A moment hierarchy for spins 1 on an 11-site fragment of the body-centred cubic lattice

All 11 sites have spin s = 1. H = Σ J Sᵢ·Sⱼ over 17 bonds:
J = 1 on 1–2, 1–4, 2–5, 2–6, 2–7, 3–7, 4–6, 4–7, 4–8, 5–9, 6–9, 6–10, 7–9, 7–10, 8–10, 9–11, 10–11
It has 177,147 states and 8 site symmetries. Enclose its ground-state energy E₀.

Bounds are rounded outwards (lower ones down, upper ones up). Gaps and percentages come from the printed bounds.

Luttinger–Tisza. As a matrix, J + diag(μ) ⪰ 0 for μ = 2 on {1,5,8,11}, 4 on {2,4,6,9,10}, 1 on {3} and 5 on {7}. Then H + ½Σ μSᵢ² is a sum of squares, and E₀ ≥ −½Σ μ s(s+1) = −½(4×2×2 + 5×4×2 + 1×2 + 5×2) ≥ −34.000. With s² instead, unentangled states have ⟨H⟩ ≥ −17.000.

Or split H into solvable pieces and their symmetry images, and add up the minima. S(A) sums the spins on the sites A:
  S₂·S(1,5,6,7) ≥ −1×(4 + 1) = −5; likewise S₄·S(1,6,7,8), S₉·S(5,6,7,11) and S₁₀·S(6,7,8,11)
  S₃·S₇ ≥ −1×(1 + 1) = −2
So E₀ ≥ −4×5 − 2 = −22. Luttinger–Tisza's optimum would make S₂·S(1,5,6,7) ≈ −8.0, below its minimum.

From above, couple spins of sizes a and b to c (a ⊗ b → c), step by step. In a coupled state Sᵢ acts as gᵢS(A) (projection theorem), with g = 1 at first. Joining A to B adds the energy K times the product S(A)·S(B), where K = Σ J gᵢgⱼ over the bonds between them:
  Align S(2,3,4) to 3: g = 1/3.
  Align S(5,6,7,11) to 4: g = 1/4.
  S(5,6,7,11) with S₉, 4 ⊗ 1 → 3: product (12 − 20 − 2)/2 = −5, K = 4×1×(1/4) = 1, energy −5; g scales by (20 − 5)/12 = 5/4 and −1/4.
  S(5,6,7,9,11) with S₈, 3 ⊗ 1 → 4: product (20 − 12 − 2)/2 = 3, K = 0, energy 0; g scales by (12 + 3)/20 = 3/4 and 1/4.
  S(5…9,11) with S₁₀, 4 ⊗ 1 → 3: product (12 − 20 − 2)/2 = −5, K = 3×1×(15/64) + 1×(1/4) = 61/64, energy −305/64; g scales by (20 − 5)/12 = 5/4 and −1/4.
  S₁ with S(5…11), 1 ⊗ 3 → 4: product (20 − 2 − 12)/2 = 3, K = 0, energy 0; g scales by (2 + 3)/20 = 1/4 and 3/4.
  S(1,5…11) with S(2,3,4), 4 ⊗ 3 → 1: product (2 − 20 − 12)/2 = −15, K = 2×1×(1/4)×(1/3) + 6×1×(225/1024)×(1/3) + 1×(15/64)×(1/3) = 1051/1536, energy −5255/512.
So E₀ ≤ −5 − 305/64 − 5255/512 < −20.029, with S = 1.

Matrix-product states of spin 1 keeping 10, 30, 100 and 127 multiplets (1 s) certify E₀ ≤ −20.702, −20.7742, −20.7752 and −20.7752. From below, minimize ⟨H⟩ over moments that obey ⟨O†O⟩ ≥ 0 for O in a growing span of operators, and two commutator conditions that any ground state meets. Quadratics are Sᵢ·Sⱼ, Sᵢ×Sⱼ and the symmetric traceless tensors SᵢᵃSⱼᵇ (also with i = j). Gaps are relative to the best trial energy, −20.7752:
  the identity and the 11 spins, which is Luttinger–Tisza with the best μ (15 moments, <0.1 s): E₀ ≥ −34.000, gap 64%
  + quadratics on the 17 bonds (102 moments, <0.1 s): E₀ ≥ −21.417, gap 3.1%
  + quadratics on 40 pairs within distance 2 (246 moments, 0.2 s): E₀ ≥ −20.910, gap 0.65%
  + quadratics on all 55 pairs (272 moments, 0.3 s): E₀ ≥ −20.846, gap 0.34%
  + ⟨[H, Sᵢ·Sⱼ×Sₖ]⟩ = 0 (272 moments, 0.2 s): E₀ ≥ −20.845, gap 0.34%
  + ⟨[O†, [H, O]]⟩ ≥ 0 (272 moments, 0.8 s): E₀ ≥ −20.832, gap 0.27%
  + Sᵢ(Sⱼ·Sₖ) and Sᵢ·Sⱼ×Sₖ on connected sites (1220 moments, 2 s): E₀ ≥ −20.7824, gap 0.035%
So −1.88931 ≤ E₀/11 ≤ −1.88865. Entanglement gains at least −17 + 20.7752 = 3.7752, and the enclosure's width, 0.0072, is 0.19% of that.

The quadratics gain 13.154 in reaching −20.846. That bound falls to −21.716 (7% of the gain lost) without Sᵢ·Sⱼ, falls to −25.411 (35% of the gain lost) without Sᵢ×Sⱼ and barely changes without the tensors.

Uncertified mean ⟨Sᵢ·Sⱼ⟩ in the last relaxation (trial state in brackets), for 35 of the 55 pairs:
  distance 1: −1.288 (−1.287) on 8 pairs like 1–2, −1.177 (−1.177) on 4 pairs like 2–6, −1.099 (−1.099) on 4 pairs like 2–7, −1.373 (−1.371) on 3–7
  distance 2: 0.933 (0.934) on 4 pairs like 1–5, 0.955 (0.955) on 4 pairs like 1–6, 0.940 (0.941) on 4 pairs like 1–7
  distance 3: −1.087 (−1.088) on 4 pairs like 1–3
  distance 4: 0.868 (0.870) on 2 pairs like 1–11
The pieces' gap of 5.9% arises as the trial state's unrounded correlations give S₂·S(1,5,6,7) ≈ −4.85 against −5 and S₃·S₇ ≈ −1.37 against −2.

With ⟨H⟩ at most the trial energy, quadratics and commutators certify that in any ground state ⟨Sᵢ·Sⱼ⟩, averaged over the 4 pairs like 2–7, is in [−1.124, −1.058], below the unentangled limit −1. Likewise 1.8 ≤ S(S+1) ≤ 2.6, so the total spin is 1. As no loop is frustrated, Lieb–Mattis agrees.